Testing six moments of two qubits

X, Y, Z are Pauli matrices. Does any state have these means?
  (a) ⟨X₁⟩ = −0.6, ⟨X₂⟩ = −0.6, ⟨Z₂⟩ = 0, ⟨X₁Z₂⟩ = 0, ⟨Z₁X₂⟩ = 0.2, ⟨Z₁Z₂⟩ = 0.8
  (b) ⟨X₁⟩ = −0.6, ⟨X₂⟩ = −0.8, ⟨Z₂⟩ = 0, ⟨X₁Z₂⟩ = 0, ⟨Z₁X₂⟩ = −0.7, ⟨Z₁Z₂⟩ = −0.4
  (c) ⟨X₁⟩ = −0.6, ⟨X₂⟩ = −0.1, ⟨Z₂⟩ = −0.6, ⟨X₁Z₂⟩ = 1, ⟨Z₁X₂⟩ = −1, ⟨Z₁Z₂⟩ = 0
  (d) ⟨X₁⟩ = 1, ⟨X₂⟩ = −0.8, ⟨Z₂⟩ = 0.6, ⟨X₁Z₂⟩ = 0.6, ⟨Z₁X₂⟩ = 0, ⟨Z₁Z₂⟩ = 0.3

(a) For A = x₁ + x₂·X₂ + x₃·Z₂ + x₄·X₁Z₂ + x₅·iZ₁Y₂ with real x, every state has ⟨A†A⟩ = xᵀMx ≥ 0. Here Mᵢⱼ is the real part of ⟨Oᵢ†Oⱼ⟩, for the operators O in A:
  M₁₁ = 1; M₁₂ = ⟨X₂⟩; M₁₃ = ⟨Z₂⟩; M₁₄ = ⟨X₁Z₂⟩; M₁₅ = 0
  M₂₂ = 1; M₂₃ = 0; M₂₄ = 0; M₂₅ = −⟨Z₁Z₂⟩
  M₃₃ = 1; M₃₄ = ⟨X₁⟩; M₃₅ = ⟨Z₁X₂⟩
  M₄₄ = 1; M₄₅ = 0
  M₅₅ = 1
With the given numbers, M = [[1, −0.6, 0, 0, 0], [−0.6, 1, 0, 0, −0.8], [0, 0, 1, −0.6, 0.2], [0, 0, −0.6, 1, 0], [0, −0.8, 0.2, 0, 1]]. No principal 2 × 2 minor is negative. Completing squares,
  5xᵀMx = (1/5)(5x₁ − 3x₂)² + (1/5)(4x₂ − 5x₅)² + (1/5)(−3x₃ + 5x₄)² + (1/80)(16x₃ + 5x₅)² − (5/16)x₅².

The squared forms are independent, so a negative coefficient makes xᵀMx negative for some x, and no state has these means. For example, A = 2 + 4X₂ − Z₂ − X₁Z₂ + 3iZ₁Y₂ demands 31 + 16⟨X₂⟩ − 4⟨Z₂⟩ − 4⟨X₁Z₂⟩ − 24⟨Z₁Z₂⟩ + 2⟨X₁⟩ − 6⟨Z₁X₂⟩ ≥ 0, but 31 + 16·(−0.6) − 24·0.8 + 2·(−0.6) − 6·0.2 = −0.2.

(b) With the given numbers, M = [[1, −0.8, 0, 0, 0], [−0.8, 1, 0, 0, 0.4], [0, 0, 1, −0.6, −0.7], [0, 0, −0.6, 1, 0], [0, 0.4, −0.7, 0, 1]]. Completing squares,
  10xᵀMx = (2/5)(5x₁ − 4x₂)² + (2/5)(−3x₃ + 5x₄)² + (2/45)(9x₂ + 10x₅)² + (1/160)(32x₃ − 35x₅)² − (605/288)x₅².

No state has these means: A = 1 + 2X₂ − 2Z₂ − X₁Z₂ − 2iZ₁Y₂ demands 14 + 4⟨X₂⟩ − 4⟨Z₂⟩ − 2⟨X₁Z₂⟩ + 8⟨Z₁Z₂⟩ + 4⟨X₁⟩ + 8⟨Z₁X₂⟩ ≥ 0, but 14 + 4·(−0.8) + 8·(−0.4) + 4·(−0.6) + 8·(−0.7) = −0.4.

(c) With the given numbers, M = [[1, −0.1, −0.6, 1, 0], [−0.1, 1, 0, 0, 0], [−0.6, 0, 1, −0.6, −1], [1, 0, −0.6, 1, 0], [0, 0, −1, 0, 1]]. Completing squares,
  10xᵀMx = 10(−x₃ + x₅)² + (1/10)(−x₁ + 10x₂)² + (2/5)(5x₁ − 3x₃ + 5x₄)² − (1/10)x₁² − (18/5)x₃².

No state has these means: A = 1 + 2Z₂ + X₁Z₂ + 2iZ₁Y₂ demands 10 + 4⟨Z₂⟩ + 2⟨X₁Z₂⟩ + 4⟨X₁⟩ + 8⟨Z₁X₂⟩ ≥ 0, but 10 + 4·(−0.6) + 2 + 4·(−0.6) + 8·(−1) = −0.8.

(d) With the given numbers, M = [[1, −0.8, 0.6, 0.6, 0], [−0.8, 1, 0, 0, −0.3], [0.6, 0, 1, 1, 0], [0.6, 0, 1, 1, 0], [0, −0.3, 0, 0, 1]]. Completing squares,
  10xᵀMx = (1/10)(−3x₂ + 10x₅)² + (1/910)(−80x₁ + 91x₂)² + (2/5)(3x₁ + 5x₃ + 5x₄)² − (288/455)x₁².

No state has these means: A = 3 + 3X₂ − Z₂ − X₁Z₂ + iZ₁Y₂ demands 21 + 18⟨X₂⟩ − 6⟨Z₂⟩ − 6⟨X₁Z₂⟩ − 6⟨Z₁Z₂⟩ + 2⟨X₁⟩ − 2⟨Z₁X₂⟩ ≥ 0, but 21 + 18·(−0.8) − 6·0.6 − 6·0.6 − 6·0.3 + 2 = −0.4.